Vibrational levels v = 0 to 6 of ¹⁴N¹⁹F

The ³Σ⁻ state of ¹⁴N¹⁹F, not rotating and with electron spin ignored, is modelled in cm⁻¹ on the whole line by

H = −9.222 d²/dx² + V, V = 35620y² − 2000y³ + 2600y⁴ − 400y⁵, y = 1 − e⁻ˣ < 1.

Here x = 2.1(r − 1.321) for a bond length r in Å, and the reduced mass 8.0613 u gives the kinetic coefficient K = 9.222. V was fitted to CCSD(T)/def2-TZVPP energies from 1.12 to 1.70 Å (rms error 3 cm⁻¹ about its unrounded minimum) and made to keep a single well outside that range; the rounded numbers define H.

Enclose the eigenvalues E₀ < … < E₆. Could a single Morse curve have these 7 levels? All claims are about this model, not about experiment.

Bounds, including derived ones and any figure marked "at least", are rounded outwards (lower ones down, upper ones up). Unless stated otherwise, widths and differences come from the printed numbers.

A lower bound on E₆ from a trial function needs one on E₇ first. The Morse curve M = 35500(y − 0.002)² − 12 lies under V, since V − M ≈ 11.86 + 142y + 120y² − 2000y³ + 2600y⁴ − 400y⁵ is never negative for y ≤ 1 (Sturm's theorem). Its levels, 1142.056(v + ½) − 9.222(v + ½)² − 12, are lower bounds by the min–max principle: E₀ ≥ 556.7, E₁ ≥ 1680.3, E₂ ≥ 2785.5, E₃ ≥ 3872.2, E₄ ≥ 4940.5, E₅ ≥ 5990.3, E₆ ≥ 7021.7 and E₇ ≥ 8034.6.

As trial functions take φ_v = exp(−(61.78 − v)x − 62.5e⁻ˣ) L_v^(123.56 − 2v)(125e⁻ˣ), with L a Laguerre polynomial. They are the eigenfunctions of a Morse curve close to 36023(y − 0.00352)², and their mean energies ε and variances σ² are rational. Kato's inequalities, ε − σ²/(β − ε) ≤ E_v ≤ ε + σ²/(ε − α) for E_(v−1) ≤ α < ε < β ≤ E_(v+1), pass each level's best bound so far to its neighbour. Going down, the first step is 7068.349 − 1595.9/(8034.6 − 7068.349) for E₆. Going up from E₀ ≤ 571.48, the first step is 1699.421 + 736.0/1127.941 for E₁.

v | ε | σ² | lower | upper
0 | 571.472 | 345.5 | 571.16 | 571.48
1 | 1699.421 | 736.0 | 1698.75 | 1700.08
2 | 2809.354 | 765.1 | 2808.65 | 2810.05
3 | 3901.241 | 668.6 | 3900.61 | 3901.86
4 | 4975.055 | 656.2 | 4974.43 | 4975.67
5 | 6030.766 | 912.2 | 6029.88 | 6031.64
6 | 7068.349 | 1595.9 | 7066.69 | 7069.89

Lehmann's method uses all functions at once: if (H − λ)(H − 8034.6) is negative on a j-dimensional space, at least j levels lie between λ and 8034.6, and as at most 7 lie below that, E_(7−j) > λ. Take exp(−(55.78 + k)x − 62.5e⁻ˣ) for k = 0, …, N − 1, which span φ₀ to φ₆ at N = 7. With Ritz values from above, the widths for some of the levels, in parts per million of the fundamental (1128 cm⁻¹), are as follows. The first row is the table above, and the others are taken before rounding. Only the first row's time includes optimizing the exponents.

functions | E₀ | E₁ | E₃ | E₄ | E₅ | E₆ | time
one each | 280 | 1200 | 1100 | 1100 | 1600 | 2800 | 700 ms
N = 7 | 0.0089 | 0.35 | 36 | 120 | 320 | 1300 | 10 ms
N = 11 | <0.001 | <0.001 | <0.001 | 0.012 | 0.099 | 0.54 | 10 ms
N = 15 | <0.001 | <0.001 | <0.001 | <0.001 | <0.001 | <0.001 | 20 ms

Combining the same 7 functions divides the width by 31000 for E₀, and by 2.2 for E₆. For v = 2 and 3, ε is provably below E_v (by up to 0.066), so the mean alone would have been a false upper bound. The best of these enclosures for ¹⁴N¹⁹F, rounded outwards, are:

v | E_v | E_v − 2E_(v−1) + E_(v−2)
0 | [571.1846, 571.1847] | –
1 | [1699.3552, 1699.3553] | –
2 | [2809.4032, 2809.4033] | [−18.1228, −18.1224]
3 | [3901.3065, 3901.3066] | [−18.1449, −18.1445]
4 | [4975.0438, 4975.0439] | [−18.1662, −18.1658]
5 | [6030.5951, 6030.5952] | [−18.1862, −18.1858]
6 | [7067.9414, 7067.9415] | [−18.2052, −18.2048]

A Morse spectrum has equal second differences, so these levels are not one. Extrapolating it from the lowest three gives 15E₂ − 24E₁ + 10E₀ for v = 6. That lies in [7068.3668, 7068.3717], and is too high by at least 0.42 cm⁻¹.

Gaps and ratios use the printed bounds unless stated. Intermediate decimals and uncertified values are each rounded from full precision.